Heat-bath dynamics of a binary source with two bits of memory

A doubly infinite stationary sequence of bits continues with a 1 after 00, 01, 10 and 11 with probabilities 1/3, 1/2, 3/4 and 1/3. At rate 1 each site is redrawn given all the others. Bound the generator's gap Δ in equilibrium.

All bounds are rounded outwards (lower ones down, upper ones up), and net rates are rounded down. The percentage width comes from the printed bounds, as does the percentage after “at least”, which is rounded down.

Minus the generator is H = Σhᵢ, with projectors hᵢ = 1 − (conditional average over site i). In each context, with a dot for that site, the odds of 0:1 are
64:9 in 00·00
32:27 in 00·01 10·00
1:1 in 00·10 01·00
2:1 in 00·11 11·00
1:6 in 01·01 10·10
27:16 in 01·10
27:8 in 01·11 11·10
16:81 in 10·01
1:3 in 10·11 11·01
27:4 in 11·11

Path coupling gives Δ ≥ κ if a one-site difference between two copies always heals faster, by κ, than it spreads. It spreads to a neighbour at the difference of that neighbour's two flip rates. The worst contexts, one for each net rate:
context | healing rate | spreading rates at offsets −2,−1,1,2 | net
0100·0011 | 1 | 5/14, 165/413, 165/413, 5/12 | −0.573
0101·0111 | 1 | 216/1505, 165/413, 77/124, 5/12 | −0.581
0001·0111 | 1 | 1/6, 55/146, 77/124, 5/12 | −0.582
0011·1100 | 1 | 1/6, 22/35, 22/35, 1/6 | −62/105
1100·0011 | 1 | 5/12, 165/413, 165/413, 5/12 | −0.633
So it fails.

H² is H plus anticommutators, and only nearby ones can be negative. They obey {hᵢ,hⱼ} ≥ −c(hᵢ + hⱼ), with c the largest canonical correlation below 1 between the two sites, given the rest. The leading cases at each distance, one for each nonzero value:
context | joint weights | c²
00··00 | [[64,9], [9,9]] | 495²/(73·18·73·18) = 3025/21316
00··01 | [[64,54], [9,54]] | 2970²/(118·63·73·108) = 9075/60298
00··10 | [[32,32], [27,16]] | 352²/(64·43·59·48) = 121/7611
01··10 | [[9,54], [54,16]] | 2772²/(63·70·63·70) = 484/1225
01··11 | [[9,27], [54,8]] | 1386²/(36·62·63·35) = 121/310
10··01 | [[32,27], [27,162]] | 4455²/(59·189·59·189) = 27225/170569
11··11 | [[9,27], [27,4]] | 693²/(36·31·36·31) = 5929/15376
00·0·11 | [[64,32], [9,27]] | 1440²/(96·36·73·59) = 0.139
01·0·01 | [[32,27], [32,162]] | 4320²/(59·194·64·189) = 0.135
01·0·10 | [[1,1], [1,6]] | 5²/(2·7·2·7) = 25/196
01·0·11 | [[2,1], [2,6]] | 10²/(3·8·4·7) = 25/168
10·0·01 | [[512,432], [432,2187]] | 933120²/(944·2619·944·2619) = 0.142
10·0·11 | [[32,16], [27,81]] | 2160²/(48·108·59·97) = 0.157
11·0·11 | [[2,1], [1,3]] | 5²/(3·4·3·4) = 25/144
So c ≤ 22/35 and 5/12 at distances 1 and 2: H² ≥ (1 − 2Σc)H has coefficient −1.09 and fails.

The transfer matrix on 00, 01, 10, 11 is [[8,4,0,0], [0,0,6,6], [3,9,0,0], [0,0,8,4]]/12. From (x − 1)(72x³ − 11x − 5) = 0 its top eigenvalue is 1, with left vector (3, 4, 4, 3) and right (1, 1, 1, 1). So P(000) = 1/7, P(001) = 1/14, P(010) = 1/7, P(011) = 1/7, P(100) = 1/14, P(101) = 3/14, P(110) = 1/7, P(111) = 1/14.

Upper bounds. A test function Σₓe^(ikx)uₓ gives Δ ≤ f/S, its Dirichlet form over its variance, per site. Below, [w] is 1 where the string w occurs and 0 elsewhere. For u = [00] at k = 0, f sums probability × rate × |change|² over one direction of each move that contributes: 00(1→0)00 1/112 × 64/73 × 4; 00(1→0)01 3/112 × 32/59 × 4; 00(1→0)10 1/42 × 1/2 × 1; 00(1→0)11 1/84 × 2/3 × 1; 10(1→0)00 3/112 × 32/59 × 4; 10(1→0)01 9/112 × 16/97 × 4; 10(1→0)10 1/14 × 1/7 × 1; 10(1→0)11 1/28 × 1/4 × 1; 01(1→0)00 1/42 × 1/2 × 1; 01(1→0)01 1/14 × 1/7 × 1; 11(1→0)00 1/84 × 2/3 × 1; 11(1→0)01 1/28 × 1/4 × 1. S is the Fourier sum of the covariances at all distances. The best few distinct bounds from each length of string, with k the best multiple of π/2 or π/3 for each u:
u | mean | covariance at distance 0, 1, … | k | S | f | Δ ≤
[0] | 1/2 | 1/4, −1/28, 1/28 | π | 85/231 | 0.1794 | 0.488
[00] | 3/14 | 33/196, 19/196, 29/588 | 0 | 3153/5488 | 0.2785 | 0.485
[01] | 2/7 | 10/49, −4/49, 5/196 | π | 94/231 | 0.2574 | 0.633
[000] | 1/7 | 6/49, 11/147, 19/441 | 0 | 621/1372 | 0.2396 | 0.530
[101] | 3/14 | 33/196, −9/196, 27/784 | π | 24/77 | 0.1717 | 0.551
[0000] | 2/21 | 38/441, 8/147, 44/1323, 76/3969 | 0 | 1055/3087 | 0.2041 | 0.598
Optimizing u on 3, 4, 5, 7, 9 sites (4, 8, 16, 64, 256 parameters, 0.4 s) gives Δ ≤ 0.4396, 0.4354, 0.4339, 0.4334, 0.4334 at k = 5π/6, 13π/16, 13π/16, 13π/16, 13π/16.

Lower bounds. Let εₘ be the least nonzero level of m consecutive terms with the worst fixed boundary. Terms more than 2 apart commute, so their products are ≥ 0, and ‖h‖ ≤ 1. Squaring the block and adding its translates, as Knabe did, then gives Δ ≥ (mεₘ − 2²)/(m − 2), which no length below makes positive. A semidefinite program also finds a γ for which H² − γH splits into positive m-term pieces and positive distant products, so Δ ≥ γ.
m | largest matrix | εₘ ≥ | that boundary | unknowns in the program | γ | seconds
3 | 8 | 0.3425 | 01…10 | 96 | 0.347 | 0.06
4 | 16 | 0.3685 | 01…10 | 448 | 0.392 | 0.1
5 | 32 | 0.3797 | 01…10 | 1920 | 0.4246 | 2
6 | 64 | 0.3923 | 01…10 | 7936 | 0.4308 | 71
7 | 128 | 0.3910 | 01…10 | – | not run | 0.1
8 | 256 | 0.3912 | 01…10 | – | not run | 0.6

So 0.4308 ≤ Δ ≤ 0.4334, a width of 0.60% of the upper bound. The level ε₈ ≤ 0.3913, with 14, 20, 12, 4, 4, 12, 20, 14% of its energy on successive terms, lies at least 9.1% below Δ: the ends put it inside the bulk gap.